The Hartree–Fock weight in 1,2-dithiolane, from energy moments

1,2-Dithiolane, C₃H₆S₂, has the SMILES C1CSSC1, whose order numbers its heavy atoms. The conformer taken has these (x, y, z) in Å and their images under x → −x: C1 (0, −0.39, 0.65), C2 (−1.23, 0.18, −0.06), S3 (−1.04, −0.09, −1.82), H on C1 (0, −1.48, 0.57), H on C1 (0, −0.12, 1.71), H on C2 (−1.34, 1.24, 0.16), H on C2 (−2.15, −0.34, 0.25). Ĥ is the Coulomb Hamiltonian of 8 electrons (48 more are frozen) in 8 orbitals: 11a″² 15a′² 16a′² 12a″² of Hartree–Fock (RHF) in cc-pVDZ, and the span of their 4 most occupied MP2 natural virtuals. Its rounded integrals define a finite-basis problem, not the continuum one. Energies are in mEh, with totals counted from E(RHF) = −912.159 Eh. The Fock levels are 11a″ −458, 15a′ −436, 16a′ −416, 12a″ −301, 13a″ 226, 14a″ 485, 17a′ 563 and 18a′ 672. Percentages are uncertified weights of vectors in excitations i → a of the RHF determinant (only the largest are listed).

ψ is the lowest of 900 ¹A′ states (in Cs), with energy E₀. Bound w = |⟨Φ|ψ⟩|², for the RHF determinant Φ, from its Lanczos coefficients a_k (diagonal) and b_k, which encode its energy moments, and a sharp floor under the second level. Bounds are rounded outwards. Widths are taken from the printed bounds; other table entries, intermediate steps and diagnostics use unrounded values.

As exceptions, (V/D)², the share of the variance and the share of the slack come from the printed numbers.

The second ¹A′ level (97% 12a″ → 13a″), rounded down, is β = 195. A verified Cholesky factorization of Ĥ − β plus a rank-one term proves that only ψ lies below it (this step needs the whole matrix, and is not timed below). So w is Φ's whole weight below 195. These are the heaviest excitations in ψ, each with the norm V and mean energy D of its part of ĤΦ, and the first-order weight (V/D)² (all uncertified):
excitation | coupling V | energy D | (V/D)² | weight in ψ
15a′² → 13a″² | 60 | 806 | 0.0055 | 0.0045
16a′ 12a″ → 14a″ 17a′ | 70 | 1429 | 0.0024 | 0.0034
15a′ 12a″ → 13a″ 18a′ | 74 | 1182 | 0.0039 | 0.0030
15a′ 12a″ → 14a″ 18a′ | 68 | 1424 | 0.0023 | 0.0018
12a″² → 14a″² | 40 | 1037 | 0.0015 | 0.0014

Their V² make up 44% of the variance, b₁² = 215.40². With a₁ = 0, Cantelli's inequality gives w ≥ 195²/(195² + 215.40²) ≈ 0.450. Next, a₂ = 1405.60, so the Ritz values are 702.8 ∓ √(702.8² + 215.40²) = −32.27 and 1437.87. As E₀ is below the first, averaging (Ĥ − 1437.87)² in Φ gives w ≤ (215.40² + 1437.87²)/1470.14² ≈ 0.979 (Gauss). For the other side, the pivots of the Lanczos matrix minus β start from d₁ = −195, with d₂ = 1405.60 − 195 + 215.40²/195 = 1448.5. Closing the chain with a* = β + b₂²/d₂ = 195 + 388.77²/1448.5 = 299.3 makes β an eigenvalue, with the levels −45.8, 195 and 1555.7 (Gauss–Radau) and the lowest eigenvector (1, −0.2125, 0.2394). No spectrum with these moments has less weight below β (Chebyshev–Markov–Stieltjes), so w ≥ 1/(1 + 0.2125² + 0.2394²) ≈ 0.907.

Repeating this for 9 steps (3 ms to find a_k and b_k), the lowest levels also enclose E₀ (Lehmann, Ritz). The last column uses the uncertified w = 0.97297:
k | a_k | b_k | d_k | a* | E₀ ≥ | E₀ ≤ | w ≥ | w ≤ | width/(1 − w)
1 | 0 | 215 | −195 | −43 | −238.0 | 0 | 0.450 | 1 | 20
2 | 1406 | 389 | 1449 | 299 | −45.8 | −32.2 | 0.907 | 0.979 | 2.7
3 | 1943 | 862 | 1644 | 647 | −36.5 | −34.0 | 0.959 | 0.975 | 0.59
4 | 2161 | 841 | 1514 | 662 | −34.93 | −34.42 | 0.9696 | 0.9736 | 0.15
5 | 2720 | 1342 | 2057 | 1070 | −34.64 | −34.48 | 0.9719 | 0.9733 | 0.052
6 | 2572 | 1164 | 1502 | 1098 | −34.564 | −34.514 | 0.97260 | 0.97310 | 0.018
7 | 2718 | 1252 | 1620 | 1162 | −34.543 | −34.524 | 0.97282 | 0.97304 | 0.0081
8 | 2557 | 1115 | 1396 | 1085 | −34.5351 | −34.5284 | 0.972910 | 0.972996 | 0.0032
9 | 2631 | 1096 | 1546 | 972 | −34.5321 | −34.5299 | 0.972948 | 0.972981 | 0.0012

At k = 3, 87% of the slack is in the lower bound, whose spectrum puts 0.018 at 195. The true second level has 1.2×10⁻⁵, and the heaviest excited levels have 0.0017 at 874 (74% 11a″² → 13a″²), 0.0040 at 1039 (25% 16a′ 12a″ → 14a″ 17a′) and 0.0015 at 1484 (27% 11a″ 16a′ 12a″ → 13a″² 18a′), uncertified. Lowering β to 80 or 11 would leave w ≥ 0.923 or 0.738. Knowing E₀ = −34.53 would give Eckart's w ≥ 195/229.53 ≈ 0.849, and Gordon's w ≤ 1/(1 + (34.53/215.40)²) ≈ 0.975, and then [0.9654, 0.9735] at k = 2, [0.9714, 0.9732] at k = 3 and [0.97267, 0.97303] at k = 4.